Three different atoms in a one-dimensional trap

Atoms A, B and C of masses 1, 4 and 4 move on a continuous line, each in a harmonic trap with ħ = ω = 1. Pairs repel by gδ(x − x′), with g(AB) = 1, g(AC) = 0.5 and g(BC) = 2. E is the lowest level of odd parity of the internal motion, without the centre of mass's ½.

Bounds are rounded outwards (lower ones down, upper ones up). Gaps come from the printed numbers.

In mass-scaled coordinates this is a plane oscillator, where a pair of reduced mass μ makes a δ line of strength γ = g√μ: 1√(4/5) = 0.89443 for AB, 0.5√(4/5) = 0.44721 for AC and 2√2 = 2.8284 for BC. Each ordering fills a wedge of angle φ, with cos²φ = (4/5) × (4/5)/1² = 16/25 (36.87°) for BAC, cos²φ = (4/5) × 2/4² = 1/10 (71.57°) for ABC and cos²φ = (4/5) × 2/4² = 1/10 (71.57°) for ACB. Free levels are 2, 2, 4, 4, 4, 4, 6, 6, …, and hard cores on all three pairs give 1 + 180°/71.57° in ABC, so 2 ≤ E ≤ 3.516.

In the free states with (1, 0) and (0, 1) quanta along and across AB, √π V = 0.89443 × [[1, 0], [0, 0]] + 0.44721 × [[16/25, 12/25], [12/25, 9/25]] + 2.8284 × [[1/10, −3/10], [−3/10, 9/10]] ≈ [[1.463, −0.634], [−0.634, 2.707]], with eigenvalues 1.197 and 2.973, so first order estimates 2 + 1.197/√π = 2.675.

Weinstein weakens each line by letting it act on only n Hermite modes. With G their free resolvent, each negative eigenvalue of 1/γ + G(ε) is a level lifted above ε. Take ε = 2.51 and the mode x exp(−x²/2), which leaves 1.01 for the motion across. On one line G = Γ(−0.255)/2Γ(0.245) = −0.6523. Between lines whose directions differ by θ, √π G = Σⱼ C(2j, j) 4⁻ʲ cos²ʲ⁻¹θ (cos²θ − 2j sin²θ)/(2j + 2 − ε):
AB and AC, θ = 36.87°: √(16/25) × [−1/0.51 − (1/25)/1.49 − (24/125)/3.49 − (608/3125)/5.49 − 0.161/7.49 + …], so the whole series gives G = −0.9624
AB and BC, θ = 71.57°: √(1/10) × [−1/0.51 − (17/20)/1.49 − (21/160)/3.49 − (53/3200)/5.49 − 0.00194/7.49 + …], so G = −0.4589
AC and BC, θ = 180° − 71.57°: −√(1/10) × [−1/0.51 − (17/20)/1.49 − (21/160)/3.49 − (53/3200)/5.49 − 0.00194/7.49 + …], so G = 0.4589.
On AB, AC and BC, 1/γ + G = [[1.1180 − 0.6523, −0.9624, −0.4589], [−0.9624, 2.2361 − 0.6523, 0.4589], [−0.4589, 0.4589, 0.3536 − 0.6523]], with eigenvalues −0.514, −0.026 and 2.29. Of two free levels under 2.51, none can stay, so E ≥ 2.51. At 2.56, [[0.573, −0.884, −0.431], [−0.884, 1.691, 0.431], [−0.431, 0.431, −0.192]] lifts one of two, too few.

Rayleigh–Ritz with polynomials in each wedge's polar coordinates gives upper bounds. Gaps are relative to the shift from 2, about 0.520.
n | trial functions | lower | upper | gap | time
1 | 6 | 2.517 | 2.577 | 12% | 0.13 s
2 | 18 | 2.5194 | 2.5206 | 0.23% | 0.15 s
4 | 60 | 2.519719 | 2.519764 | 0.0087% | 0.18 s
8 | 126 | 2.5197549 | 2.5197619 | 0.0013% | 0.29 s
16 | 270 | 2.5197605 | 2.5197618 | 0.00025% | 0.61 s
32 | 432 | 2.51976152 | 2.51976173 | 4.0×10⁻⁵% | 1.6 s
So 2.51976152 ≤ E ≤ 2.51976173. Eight modes give 2.180 without AB (whose trial ⟨V⟩ is 0.184), 2.286 without AC (whose trial ⟨V⟩ is 0.192) and 2.052 without BC (whose trial ⟨V⟩ is 0.012).

The same methods enclose the other low levels of this symmetry.
level | free | bounds (lower at n = 8) | all cores hard
second | 2 | [2.797061, 2.797076] | 1 + 180°/71.57° ≈ 3.515 in ACB
third | 4 | [4.148813, 4.148815] | 3 + 180°/71.57° ≈ 5.515 in ABC
fourth | 4 | [4.473738, 4.473758] | 3 + 180°/71.57° ≈ 5.515 in ACB
fifth | 4 | [4.721302, 4.721349] | 1 + 180°/36.87° ≈ 5.882 in BAC
sixth | 4 | [4.885868, 4.885870] | 1 + 360°/71.57° ≈ 6.030 in ABC

Scaling all couplings:
g(AB), g(AC), g(BC) | lower at n = 16 | upper
0.1, 0.05, 0.2 | 2.0657593 | 2.0657594
0.5, 0.25, 1 | 2.2956821 | 2.2956825
2, 1, 4 | 2.8168259 | 2.8168298
10, 5, 20 | 3.328925 | 3.328937